Ground-state bootstrap of a loop of three Josephson junctions

Superconducting islands 1 and 2 and the ground, 0, are joined by the junctions 1–0, 1–2 and 2–0 (two pairs at a time). A junction of the default area, 1, has capacitance C and Josephson energy 3, in units of e²/2C. H = 4nᵀc⁻¹n + V, where c is the capacitance matrix in units of C, nⱼ = −i ∂/∂φⱼ counts Cooper pairs, with no cut-off, and
  V = −3 cos φ₁ − 3 cos(φ₁ − φ₂) − 3 cos 2φ₂.
Bound the ground energy E₀ on both sides.

Bounds, including derived ones, are rounded outwards (lower ones down, upper ones up). Gaps and growth factors come from the printed numbers.

Here c = [2, −1; −1, 2], so the charging energy is (8n₁² + 8n₁n₂ + 8n₂²)/3. The ground state is invariant under (φ₁, φ₂) → (−φ₁, −φ₂). For an angle θ, write i[H, θ] = 2κm with [θ, m] = i, and V′ = i[m, V]. The stationarity of m sin tθ is the recursion 2κt⟨m cos tθ m⟩ = ⟨V′ sin tθ⟩ − ½κt³⟨cos tθ⟩. For instance, at t = 1:
  θ = φ₁: κ = 8/3, m = n₁ + 0.5n₂, V′ = 3 sin φ₁ + 1.5 sin(φ₁ − φ₂) + 3 sin 2φ₂
    ⟨m cos θ m⟩ = (18 − 16⟨cos φ₁⟩ + 9⟨cos φ₂⟩ − 18⟨cos 2φ₁⟩ − 9⟨cos(2φ₁ − φ₂)⟩ − 18⟨cos(φ₁ + 2φ₂)⟩ + 18⟨cos(φ₁ − 2φ₂)⟩)/64
  θ = φ₁ − φ₂: κ = 8/3, m = 0.5n₁ − 0.5n₂, V′ = 1.5 sin φ₁ + 3 sin(φ₁ − φ₂) − 3 sin 2φ₂
    ⟨m cos θ m⟩ = (18 + 9⟨cos φ₂⟩ + 18⟨cos(φ₁ + φ₂)⟩ − 16⟨cos(φ₁ − φ₂)⟩ − 9⟨cos(2φ₁ − φ₂)⟩ − 18⟨cos(2φ₁ − 2φ₂)⟩ − 18⟨cos(φ₁ − 3φ₂)⟩)/64
  θ = 2φ₂: κ = 32/3, m = 0.25n₁ + 0.5n₂, V′ = 0.75 sin φ₁ − 0.75 sin(φ₁ − φ₂) + 3 sin 2φ₂
    ⟨m cos θ m⟩ = (36 + 9⟨cos(φ₁ + φ₂)⟩ − 128⟨cos 2φ₂⟩ − 9⟨cos(φ₁ + 2φ₂)⟩ + 9⟨cos(φ₁ − 2φ₂)⟩ − 9⟨cos(φ₁ − 3φ₂)⟩ − 36⟨cos 4φ₂⟩)/512

For a real periodic F, H is the local energy ε = (H exp F)/exp F plus a positive form in the operators ∂ⱼ − ∂ⱼF. Take
  F = 0.5 cos φ₁ + 0.5 cos(φ₁ − φ₂) + 0.2 cos 2φ₂
  ∂₁F = −0.5 sin φ₁ − 0.5 sin(φ₁ − φ₂)
  ∂₂F = 0.5 sin(φ₁ − φ₂) − 0.4 sin 2φ₂
  ε = (−66 − 125 cos φ₁ − 25 cos φ₂ + 25 cos 2φ₁ − 20 cos(φ₁ + φ₂) − 125 cos(φ₁ − φ₂) − 65 cos 2φ₂ + 25 cos(2φ₁ − φ₂) + 20 cos(φ₁ + 2φ₂) − 20 cos(φ₁ − 2φ₂) + 25 cos(2φ₁ − 2φ₂) + 20 cos(φ₁ − 3φ₂) + 16 cos 4φ₂)/75
A sum of squares proves ε ≥ −4.3, so E₀ ≥ −4.3. With more harmonics,
  F = 0.7 cos φ₁ + 0.46 cos φ₂ − 0.03 cos 2φ₁ + 0.7 cos(φ₁ − φ₂) + 0.13 cos 2φ₂ − 0.01 cos(2φ₁ − φ₂) − 0.03 cos(2φ₁ − 2φ₂)
  ε = (−12667 − 10670 cos φ₁ + 1872 cos φ₂ + 2656 cos 2φ₁ + 1820 cos(φ₁ + φ₂) − 10670 cos(φ₁ − φ₂) − 10020 cos 2φ₂ − 840 cos 3φ₁ − 276 cos(2φ₁ + φ₂) + 4852 cos(2φ₁ − φ₂) + 1820 cos(φ₁ + 2φ₂) + 1820 cos(φ₁ − 2φ₂) + 2392 cos 3φ₂ + 36 cos 4φ₁ − 630 cos(3φ₁ − φ₂) − 156 cos(2φ₁ + 2φ₂) + 2656 cos(2φ₁ − 2φ₂) + 1820 cos(φ₁ − 3φ₂) + 676 cos 4φ₂ + 18 cos(4φ₁ − φ₂) − 630 cos(3φ₁ − 2φ₂) − 276 cos(2φ₁ − 3φ₂) + 39 cos(4φ₁ − 2φ₂) − 840 cos(3φ₁ − 3φ₂) − 156 cos(2φ₁ − 4φ₂) + 18 cos(4φ₁ − 3φ₂) + 36 cos(4φ₁ − 4φ₂))/7500
Now ε ≥ −3.65, so E₀ ≥ −3.65.

At level L, an operator O combines products of up to L of V's exponentials, and of up to L − 1 with one nⱼ. Every state has ⟨O†O⟩ ≥ 0, and the ground state is stationary and has ⟨O†[H, O]⟩ ≥ 0 too. The least and greatest ⟨H⟩ that they allow bound E₀, by exactly checked semidefinite duals. The gap is from the lower bound to the best trial energy, relative to the energy gained from V, −E₀ ≈ 3.26.

L | operators | lower, from ⟨O†O⟩ alone | lower | upper | gap | seconds
1 | 9 | −4.28 | −3.89 | none | 0.19 | 0.08
2 | 39 | −3.283 | −3.269 | 0.34 | 0.0031 | 0.7
3 | 103 | −3.2619 | −3.258884 | −1.62 | 1.3×10⁻⁵ | 18

Trial states give E₀ ≤ −2.72 (a product state) and E₀ ≤ −3.258842 (all |nⱼ| ≤ 15). With constraints left out at level 2:

restriction | lower | distance from the best trial energy grows by
no exponential multiplies an nⱼ | −3.331 | ×7.1
⟨O†[H, O]⟩ ≥ 0 only at level 1, stationarity kept | −3.282 | ×2.3
no product of two exponentials | −3.39 | ×13
no new operator uses φ₁ | −3.38 | ×12
no new operator uses 2φ₂ | −3.329 | ×6.9

The constraints bound other means too. The last two columns are uncertified.

mean of | certified at level 2, with ⟨H⟩ ≤ the trial energy | an optimum of ⟨O†O⟩ ≥ 0 at level 1 | product state
cos φ₁ | [0.707, 0.735] | 0.73 | 0.74
cos(φ₁ − φ₂) | [0.707, 0.735] | 0.73 | 0.56
cos 2φ₂ | [0.369, 0.387] | 0.48 | 0.40
n₁² | [0.490, 0.524] | 0.38 | 0.41
n₁n₂ | [−0.267, −0.240] | −0.19 | 0 within 10⁻⁴
n₂² | [0.552, 0.603] | 0.40 | 0.48

O = −sin φ₁ − sin(φ₁ − φ₂) has zero mean, ⟨O[H, O]⟩ ≤ 4.992 and ⟨O²⟩ ≥ 1.047, so E₁ − E₀ ≤ 4.768 (diagonalization gives 3.445). Second-order perturbation theory gives −3.797, which is provably too low. The harmonic approximation min V + ½Σω, with min V ≈ −9 and ω ≈ 4.90, 8.49, gives −2.305, which is provably too high.